Closed walks for free fermions on a tree of seven sites

Each site has one fermion mode, and the number of particles is free. Enclose the lowest eigenvalue E₀ of
  (a) H = (−2c₁†c₂ − 2c₂†c₃ − 2c₂†c₄ − c₄†c₅ − c₅†c₆ − 2c₆†c₇ + h.c.)
  (b) H = (−c₁†c₂ − c₂†c₃ − c₂†c₄ − c₄†c₅ − c₅†c₆ − c₆†c₇ + h.c.)
  (c) H = (c₁†c₂ + c₂†c₃ + c₂†c₄ − c₄†c₅ − c₅†c₆ − 2c₆†c₇ + h.c.)

Bounds, including intermediate ones, are rounded outwards (lower ones down, upper ones up). Percentages come from the rounded numbers as printed.

(a) Let T be the one-particle matrix. Filling its negative levels gives E₀ = (tr T − S)/2, with S = tr |T|. S is bounded through the traces of powers of T, which are sums over closed walks. Here tr T = 0. Applied to each site's unit vector, T, T² and T³ give
  site 1 (and 3, in another order): (0, −2, 0, 0, 0, 0, 0), (4, 0, 4, 4, 0, 0, 0), (0, −24, 0, 0, −4, 0, 0)
  site 2: (−2, 0, −2, −2, 0, 0, 0), (0, 12, 0, 0, 2, 0, 0), (−24, 0, −24, −26, 0, −2, 0)
  site 4: (0, −2, 0, 0, −1, 0, 0), (4, 0, 4, 5, 0, 1, 0), (0, −26, 0, 0, −6, 0, −2)
  site 5: (0, 0, 0, −1, 0, −1, 0), (0, 2, 0, 0, 2, 0, 2), (−4, 0, −4, −6, 0, −6, 0)
  site 6: (0, 0, 0, 0, −1, 0, −2), (0, 0, 0, 1, 0, 5, 0), (0, −2, 0, 0, −6, 0, −10)
  site 7: (0, 0, 0, 0, 0, −2, 0), (0, 0, 0, 0, 2, 0, 4), (0, 0, 0, −2, 0, −10, 0)
Their squared norms add up to tr T² = 2·4 + 12 + 5 + 2 + 5 + 4 = 36, tr T⁴ = 2·48 + 148 + 58 + 12 + 26 + 20 = 360 and tr T⁶ = 2·592 + 1832 + 716 + 104 + 140 + 104 = 4080. By Hölder's inequality, √((tr T²)³/tr T⁴) ≤ S ≤ √(n tr T²) for n sites. That is √(36³/360) ≤ S ≤ √(7·36), or 11.3841 ≤ S ≤ 15.8746.

By the rows' sums of absolute values, every level has a size x between 0 and 6. Sum over the levels a polynomial that is nonnegative there, and whose only odd power is x:
  (x − 2)²(6 − x)(x + 10) = −x⁴ + 72x² − 256x + 240, so S ≤ (−360 + 72·36 + 240·7)/256 = 489/32 ≤ 15.2813
  (x² − 5x + 5)²(x² + 10x + 30) = x⁶ − 35x⁴ + 575x² − 1250x + 750, so S ≤ (4080 − 35·360 + 575·36 + 750·7)/1250 = 13.944
  x(x − 3)²(6 − x)(2x² + 24x + 81) = −2x⁶ + 117x⁴ − 2349x² + 4374x, so S ≥ (2·4080 − 117·360 + 2349·36)/4374 = 8434/729 ≥ 11.5692
Finally, E₀ = −S/2.

Hence −6.972 ≤ E₀ ≤ −5.7846, a gap of 21% of the upper bound's depth below the spectrum's mean (at 0). Numerically (uncertified) E₀ ≈ −6.4899, so the upper bound has 59% of the slack.

(b) Here tr T = 0. Applied to each site's unit vector, T, T² and T³ give
  site 1 (and 3): (0, −1, 0, 0, 0, 0, 0), (1, 0, 1, 1, 0, 0, 0), (0, −3, 0, 0, −1, 0, 0)
  site 2: (−1, 0, −1, −1, 0, 0, 0), (0, 3, 0, 0, 1, 0, 0), (−3, 0, −3, −4, 0, −1, 0)
  site 4: (0, −1, 0, 0, −1, 0, 0), (1, 0, 1, 2, 0, 1, 0), (0, −4, 0, 0, −3, 0, −1)
  site 5: (0, 0, 0, −1, 0, −1, 0), (0, 1, 0, 0, 2, 0, 1), (−1, 0, −1, −3, 0, −3, 0)
  site 6: (0, 0, 0, 0, −1, 0, −1), (0, 0, 0, 1, 0, 2, 0), (0, −1, 0, 0, −3, 0, −2)
  site 7: (0, 0, 0, 0, 0, −1, 0), (0, 0, 0, 0, 1, 0, 1), (0, 0, 0, −1, 0, −2, 0)
So tr T² = 2 + 3 + 2 + 2 + 2 + 1 = 12, tr T⁴ = 2·3 + 10 + 7 + 6 + 5 + 2 = 36 and tr T⁶ = 2·10 + 35 + 26 + 20 + 14 + 5 = 120. By Hölder's inequality, √(12³/36) ≤ S ≤ √(7·12), or 6.9282 ≤ S ≤ 9.1652.

Now x ≤ 3:
  (x − 1)²(3 − x)(x + 5) = −x⁴ + 18x² − 32x + 15, so S ≤ (−36 + 18·12 + 15·7)/32 = 285/32 ≤ 8.9063
  (2x² − 5x + 2)²(4x² + 20x + 29) = 16x⁶ − 152x⁴ + 573x² − 500x + 116, so S ≤ (16·120 − 152·36 + 573·12 + 116·7)/500 = 8.272
  x(2x − 3)²(3 − x)(8x² + 48x + 81) = −32x⁶ + 468x⁴ − 2349x² + 2187x, so S ≥ (32·120 − 468·36 + 2349·12)/2187 = 5060/729 ≥ 6.9410
Finally, E₀ = −S/2.

Hence −4.136 ≤ E₀ ≤ −3.4705, a gap of 19% of the upper bound's depth below the spectrum's mean (at 0). Numerically E₀ ≈ −3.8637, so the upper bound has 59% of the slack.

(c) Here tr T = 0. Applied to each site's unit vector, T, T² and T³ give
  site 1 (and 3): (0, 1, 0, 0, 0, 0, 0), (1, 0, 1, 1, 0, 0, 0), (0, 3, 0, 0, −1, 0, 0)
  site 2: (1, 0, 1, 1, 0, 0, 0), (0, 3, 0, 0, −1, 0, 0), (3, 0, 3, 4, 0, 1, 0)
  site 4: (0, 1, 0, 0, −1, 0, 0), (1, 0, 1, 2, 0, 1, 0), (0, 4, 0, 0, −3, 0, −2)
  site 5: (0, 0, 0, −1, 0, −1, 0), (0, −1, 0, 0, 2, 0, 2), (−1, 0, −1, −3, 0, −6, 0)
  site 6: (0, 0, 0, 0, −1, 0, −2), (0, 0, 0, 1, 0, 5, 0), (0, 1, 0, 0, −6, 0, −10)
  site 7: (0, 0, 0, 0, 0, −2, 0), (0, 0, 0, 0, 2, 0, 4), (0, 0, 0, −2, 0, −10, 0)
So tr T² = 2 + 3 + 2 + 2 + 5 + 4 = 18, tr T⁴ = 2·3 + 10 + 7 + 9 + 26 + 20 = 78 and tr T⁶ = 2·10 + 35 + 29 + 47 + 137 + 104 = 372. By Hölder's inequality, √(18³/78) ≤ S ≤ √(7·18), or 8.6469 ≤ S ≤ 11.2250.

Now x ≤ 3:
  (2x − 3)²(3 − x)(x + 6) = −4x⁴ + 99x² − 243x + 162, so S ≤ (−4·78 + 99·18 + 162·7)/243 = 868/81 ≤ 10.7161
  (x² − 3x + 2)²(x² + 6x + 11) = x⁶ − 12x⁴ + 75x² − 108x + 44, so S ≤ (372 − 12·78 + 75·18 + 44·7)/108 = 547/54 ≤ 10.1297
  x(x − 2)²(3 − x)(7x² + 49x + 100) = −7x⁶ + 131x⁴ − 1012x² + 1200x, so S ≥ (7·372 − 131·78 + 1012·18)/1200 = 8.835
Finally, E₀ = −S/2.

Hence −5.0649 ≤ E₀ ≤ −4.4175, a gap of 15% of the upper bound's depth below the spectrum's mean (at 0). Numerically E₀ ≈ −4.7816, so the upper bound has 56% of the slack.